Frustrating spins 1/2 on a 10-site fragment of the triangular lattice

All 10 sites have spin s = 1/2. H = Σ J Sᵢ·Sⱼ over 14 bonds:
J = 1 on 1–2, 2–6, 3–6, 3–7, 4–5, 4–7, 6–8, 7–8, 8–9, 8–10
J = x on 2–3, 3–4, 6–7, 9–10
As x rises from 0, bound the first point x* at which the ground state's total spin changes.

Bounds are rounded outwards (lower ones down, upper ones up), and the intercepts and slopes of the states' lines are rounded up. Percentages come from the printed bounds.

Write H = A + xB. For x ≤ 0, Lieb–Mattis applies to the sublattices {1,5,6,7,9,10} and {2,3,4,8}, of spins 6×1/2 = 3 and 4×1/2 = 2, so S = 1. Let E be the lowest energy with S = 1, and F that of the other 5 sectors. Certified diagonalization (<0.1 s) gives, at x = 0:
S | multiplets | energy ≥ | slope ⟨B⟩ ≤
0 | 42 | −3.792 | 0.806
1 | 90 | −4.192 | 0.750
2 | 75 | −3.298 | 0.798
3 | 35 | −2.059 | 0.943
4 | 9 | −0.295 | 0.989
The one sector left out has energy ≥ 2.499.

Split B into solvable pieces, with S(…) summing spins:
  S₃·S(2,4) ≥ −(1/2)×(1 + 1) = −1
  S₆·S₇ ≥ −(1/2)×(1/2 + 1) = −0.75
  S₉·S₁₀ ≥ −(1/2)×(1/2 + 1) = −0.75
So B ≥ −1 − 0.75 − 0.75 = −2.5. By Weyl, F ≥ −3.792 − 2.5x while E's state at x = 0 gives E ≤ −4.191 + 0.75x, so x* ≥ 0.399/3.25 ≥ 0.122.

E and F are concave, so they lie above their chords and below their states' lines ⟨A⟩ + x⟨B⟩. The spin holds while one of E's lines is under F's chords, and has changed once one of F's lines is under E's chords. A coarse scan first finds the spin changed at x = 0.5, so start there.
x = 0.5: E ≥ −3.852 with line −4.149 + 0.597x, and F ≥ −3.868 (S = 0) with line −3.662 − 0.409x.
  −4.149 + 0.597x minus F's chord is −0.357 at 0 and 0.0175 at 0.5, so x* ≥ 0.5×0.357/0.3745 ≥ 0.476.
  −3.662 − 0.409x minus E's chord is 0.53 at 0 and −0.0145 at 0.5, so x* ≤ 0.5×0.53/0.5445 ≤ 0.487.
x = 0.48: E ≥ −3.8632 with line −4.1534 + 0.6048x, and F ≥ −3.8597 (S = 0) with line −3.6664 − 0.4023x.
  [0, 0.48] is safe: at worst, at 0.48, −3.863 < −3.860.
  −4.1534 + 0.6048x minus F's chord is −0.003396 at 0.48 and 0.017 at 0.5, so x* ≥ 0.48 + 0.02×0.003396/0.020396 ≥ 0.4833.
  −3.6664 − 0.4023x minus E's chord is 0.003696 at 0.48 and −0.01555 at 0.5, so x* ≤ 0.48 + 0.02×0.003696/0.019246 ≤ 0.4839.

So 0.4833 ≤ x* ≤ 0.4839. The width is 0.12% of the lower end, and Weyl's bound reached 25% of that end. Classical spins start to cant near 0.500. Further diagonalization finds a ground state with S = 0 at x = 0.485, 0.5 and 1; S = 1 at x = 1.5, 2, 3, 5 and 10.